Testing a trial state with one node for a quadratic-plus-cubic potential in three dimensions

(a) A particle in three dimensions has H = −∇² + V with V = r³/4 + r² (ħ²/2m = 1). E₀ < E₁ < … are its levels among radial states. Here ∇²ψ = ψ″ + 2ψ′/r, with weight r². The state ψ = (r − 5/4)φ with φ = e^(−3r/2) has as many nodes as the eigenfunction of E₁, and mean energy C. Prove or refute the claim E₁ ≤ C.
(b) As in (a), with V = r³ + r², ψ = (r − 1)φ and φ = e^(−2r).

Bounds are rounded outwards (lower ones down, upper ones up), and C is rounded towards E₁. Gaps and percentages come from the rounded numbers as printed.

(a) The variational principle covers the trial state only if it is orthogonal to the exact lowest state. Here ψ′/φ = 23/8 − 3r/2. Averaging over the normalized φ², ⟨rⁿ⁺¹⟩/⟨rⁿ⟩ = (n + 3)/3, so ⟨r⟩ = 1, ⟨r²⟩ = 4/3, ⟨r³⟩ = 20/9, ⟨r⁴⟩ = 40/9 and ⟨r⁵⟩ = 280/27. Then
  norm = ⟨r² − 5r/2 + 25/16⟩ = 4/3 − 5/2 + 25/16 = 19/48
  kinetic = ⟨9r²/4 − 69r/8 + 529/64⟩ = 3 − 69/8 + 529/64 = 169/64
  potential = ⟨r⁵/4 + 3r⁴/8 − 135r³/64 + 25r²/16⟩ = 70/27 + 5/3 − 75/16 + 25/12 = 715/432
so C = (169/64 + 715/432)/(19/48) = 7423/684 > 10.85.

The harmonic potential V₀ = 25r²/16 has levels eₙ = (5/4)(4n + 3). Since
  V − V₀ + 27/64 = r³/4 − 9r²/16 + 27/64 = (r − 3/2)²(r/4 + 3/16) ≥ 0
min–max gives E₁ ≥ 35/4 − 27/64 = 533/64.

A second Ritz value is always an upper bound. Take φ = r² e^(−3r) and the orthogonal χ = (r − 7/6)φ. Matrix elements are taken as (g, Hh) = ∫(g′h′ + Vgh). Averaging over the normalized φ², ⟨rⁿ⁺¹⟩/⟨rⁿ⟩ = (n + 7)/6, so ⟨1/r²⟩ = 6/5, ⟨1/r⟩ = 1, ⟨r⟩ = 7/6, ⟨r²⟩ = 14/9, ⟨r³⟩ = 7/3, ⟨r⁴⟩ = 35/9 and ⟨r⁵⟩ = 385/54. Then
  (φ, Hφ) = ⟨r³/4 + r² + 9 − 12/r + 4/r²⟩ = 7/12 + 14/9 + 9 − 12 + 24/5 = 709/180
  (φ, Hχ) = ⟨r⁴/4 + 17r³/24 − 7r²/6 + 9r − 51/2 + 20/r − 14/(3r²)⟩ = 35/36 + 119/72 − 49/27 + 21/2 − 51/2 + 20 − 28/5 = 227/1080
  (χ, Hχ) = ⟨r⁵/4 + 5r⁴/12 − 287r³/144 + 373r²/36 − 39r + 225/4 − 91/(3r) + 49/(9r²)⟩ = 385/216 + 175/108 − 2009/432 + 2611/162 − 91/2 + 225/4 − 91/3 + 98/15 = 11791/6480
  ‖χ‖² = ⟨r² − 7r/3 + 49/36⟩ = 14/9 − 49/18 + 49/36 = 7/36
The Ritz values solve (E − 709/180)(E − 11791/1260) = 51529/226800, so E₀ ≤ 8377/1260 − √((569/210)² + 51529/226800) < 3.90 and E₁ ≤ 8377/1260 + √((569/210)² + 51529/226800) < 9.40. That is less than C, so the claim is true here.

So 8.32 ≤ E₁ ≤ 9.40, a gap of 21% of the spacing E₁ − E₀ (5.10). Numerically (uncertified) E₁ ≈ 8.576. On the same scale the lower bound misses it by 5.0%, and the upper by 16%.

(b) Here ψ′/φ = 3 − 2r. Averaging over the normalized φ², ⟨rⁿ⁺¹⟩/⟨rⁿ⟩ = (n + 3)/4, so ⟨r⟩ = 3/4, ⟨r²⟩ = 3/4, ⟨r³⟩ = 15/16, ⟨r⁴⟩ = 45/32 and ⟨r⁵⟩ = 315/128. Then
  norm = ⟨r² − 2r + 1⟩ = 3/4 − 3/2 + 1 = 1/4
  kinetic = ⟨4r² − 12r + 9⟩ = 3 − 9 + 9 = 3
  potential = ⟨r⁵ − r⁴ − r³ + r²⟩ = 315/128 − 45/32 − 15/16 + 3/4 = 111/128
so C = (3 + 111/128)/(1/4) = 495/32 > 15.46.

The harmonic potential V₀ = 49r²/16 has levels eₙ = (7/4)(4n + 3). Since
  V − V₀ + 13/10 = r³ − 33r²/16 + 13/10 = (r − 11/8)²(r + 11/16) + 1/5120 ≥ 0
min–max gives E₁ ≥ 49/4 − 13/10 = 219/20.

Take φ = r e^(−3r) and the orthogonal χ = (r − 5/6)φ. Averaging over the normalized φ², ⟨rⁿ⁺¹⟩/⟨rⁿ⟩ = (n + 5)/6, so ⟨1/r²⟩ = 3, ⟨1/r⟩ = 3/2, ⟨r⟩ = 5/6, ⟨r²⟩ = 5/6, ⟨r³⟩ = 35/36, ⟨r⁴⟩ = 35/27 and ⟨r⁵⟩ = 35/18. Then
  (φ, Hφ) = ⟨r³ + r² + 9 − 6/r + 1/r²⟩ = 35/36 + 5/6 + 9 − 9 + 3 = 173/36
  (φ, Hχ) = ⟨r⁴ + r³/6 − 5r²/6 + 9r − 33/2 + 7/r − 5/(6r²)⟩ = 35/27 + 35/216 − 25/36 + 15/2 − 33/2 + 21/2 − 5/2 = −17/72
  (χ, Hχ) = ⟨r⁵ − 2r⁴/3 − 35r³/36 + 349r²/36 − 27r + 101/4 − 15/(2r) + 25/(36r²)⟩ = 35/18 − 70/81 − 1225/1296 + 1745/216 − 45/2 + 101/4 − 45/4 + 25/12 = 2329/1296
  ‖χ‖² = ⟨r² − 5r/3 + 25/36⟩ = 5/6 − 25/18 + 25/36 = 5/36
The Ritz values solve (E − 173/36)(E − 2329/180) = 289/720, so E₀ ≤ 1597/180 − √((61/15)² + 289/720) < 4.76 and E₁ ≤ 1597/180 + √((61/15)² + 289/720) < 12.99. That is less than C, so the claim is true here.

So 10.95 ≤ E₁ ≤ 12.99, a gap of 29% of the spacing E₁ − E₀ (7.07). Numerically (uncertified) E₁ ≈ 11.517. On the same scale the lower bound misses it by 8.0%, and the upper by 21%.